Concavity between exact solutions for a sextic potential in three dimensions

(a) A particle in three dimensions has H = −∇² + V with V = 9r⁶/4 − 3r⁴ − 17r²/2 (ħ²/2m = 1). E₀ is its lowest energy. Enclose E₀ using nearby potentials whose lowest states are known in closed form.
(b) As in (a), with V = 9r⁶ − 6r⁴ − 18r².

Bounds, including those on roots, are rounded outwards (lower ones down, upper ones up). Gaps and percentages come from the rounded numbers as printed.

(a) The ground state has no node, so work among radial states. Here ∇²ψ = ψ″ + 2ψ′/r, with weight r².

Let λ be the coefficient of r² in V, here −17/2. The lowest level E(λ) is a minimum of linear functions, so it is concave. With φ = e^(r²/2 − 3r⁴/8),
  Hφ = [(λ + 13/2)r² − 3]φ
  H(r²φ) = [(λ + 25/2)r⁴ − 7r² − 6]φ
  H(r⁴φ) = [(λ + 37/2)r⁶ − 11r⁴ − 20r²]φ
At λ = −6N − 13/2, H keeps polynomials of degree N in r², times φ. The N + 1 eigenfunctions so found have at most N nodes, so they are the lowest.

N = 0, λ = −13/2: E = −3.

N = 1, λ = −25/2: the matrix [[−3, −6], [−6, −7]] has the characteristic polynomial E² + 10E − 15, with lowest root −5 − 2√10, between −11.3246 and −11.3245.

N = 2, λ = −37/2: the matrix [[−3, −6, 0], [−12, −7, −20], [0, −6, −11]] has the characteristic polynomial E³ + 21E² − 61E − 921, with lowest root between −21.8634 and −21.8633.

The chord from N = 0 to 1 lies under the curve, so E₀ ≥ (2/3)(−3) + (1/3)(−11.3246) ≥ −5.7749. The chord from N = 2 to 1, continued, lies over it: E₀ ≤ (5/3)(−11.3245) − (2/3)(−21.8634) ≤ −4.2985.

A trial state does better. Take ψ = (1 + 12r²)φ with φ = e^(−3r²/2), so that ψ′/φ = 21r − 36r³. Averaging over the normalized φ², ⟨rⁿ⁺²⟩/⟨rⁿ⟩ = (n + 3)/6, so ⟨r²⟩ = 1/2, ⟨r⁴⟩ = 5/12, ⟨r⁶⟩ = 35/72, ⟨r⁸⟩ = 35/48 and ⟨r¹⁰⟩ = 385/288. Then
  norm = ⟨144r⁴ + 24r² + 1⟩ = 60 + 12 + 1 = 73
  kinetic = ⟨1296r⁶ − 1512r⁴ + 441r²⟩ = 630 − 630 + 441/2 = 441/2
  potential = ⟨324r¹⁰ − 378r⁸ − 5175r⁶/4 − 207r⁴ − 17r²/2⟩ = 3465/8 − 2205/8 − 20125/32 − 345/4 − 17/4 = −17981/32
and E₀ ≤ (441/2 − 17981/32)/73 = −10925/2336 < −4.6767.

So −5.7749 ≤ E₀ ≤ −4.6767, a gap of 17% of the zero-point energy (6.58). Numerically (uncertified) E₀ ≈ −5.50423. On the same scale the lower bound misses it by 4.1%, and the upper bounds −4.2985 and −4.6767 by 18% and 13%.

(b) Let λ be the coefficient of r² in V, here −18. With φ = e^(r²/2 − 3r⁴/4),
  Hφ = [(λ + 14)r² − 3]φ
  H(r²φ) = [(λ + 26)r⁴ − 7r² − 6]φ
  H(r⁴φ) = [(λ + 38)r⁶ − 11r⁴ − 20r²]φ
At λ = −12N − 14, H keeps polynomials of degree N in r², times φ.

N = 0, λ = −14: E = −3.

N = 1, λ = −26: the matrix [[−3, −6], [−12, −7]] has the characteristic polynomial E² + 10E − 51, with lowest root −5 − 2√19, between −13.7178 and −13.7177.

N = 2, λ = −38: the matrix [[−3, −6, 0], [−24, −7, −20], [0, −12, −11]] has the characteristic polynomial E³ + 21E² − 253E − 2073, with lowest root between −27.4638 and −27.4637.

The chord from N = 0 to 1 lies under the curve, so E₀ ≥ (2/3)(−3) + (1/3)(−13.7178) ≥ −6.5726. The chord from N = 2 to 1, continued, lies over it: E₀ ≤ (5/3)(−13.7177) − (2/3)(−27.4638) ≤ −4.5536.

A trial state does better. Take ψ = (1 + 11r²)φ with φ = e^(−9r²/4), so that ψ′/φ = 35r/2 − 99r³/2. Averaging over the normalized φ², ⟨rⁿ⁺²⟩/⟨rⁿ⟩ = (n + 3)/9, so ⟨r²⟩ = 1/3, ⟨r⁴⟩ = 5/27, ⟨r⁶⟩ = 35/243, ⟨r⁸⟩ = 35/243 and ⟨r¹⁰⟩ = 385/2187. Then
  norm = ⟨121r⁴ + 22r² + 1⟩ = 605/27 + 22/3 + 1 = 830/27
  kinetic = ⟨9801r⁶/4 − 3465r⁴/2 + 1225r²/4⟩ = 4235/12 − 1925/6 + 1225/12 = 805/6
  potential = ⟨1089r¹⁰ − 528r⁸ − 2301r⁶ − 402r⁴ − 18r²⟩ = 46585/243 − 6160/81 − 26845/81 − 670/9 − 6 = −71978/243
and E₀ ≤ (805/6 − 71978/243)/(830/27) < −5.2711.

So −6.5726 ≤ E₀ ≤ −5.2711, a gap of 15% of the zero-point energy (8.89). Numerically (uncertified) E₀ ≈ −6.21528. On the same scale the lower bound misses it by 4.0%, and the upper bounds −4.5536 and −5.2711 by 19% and 11%.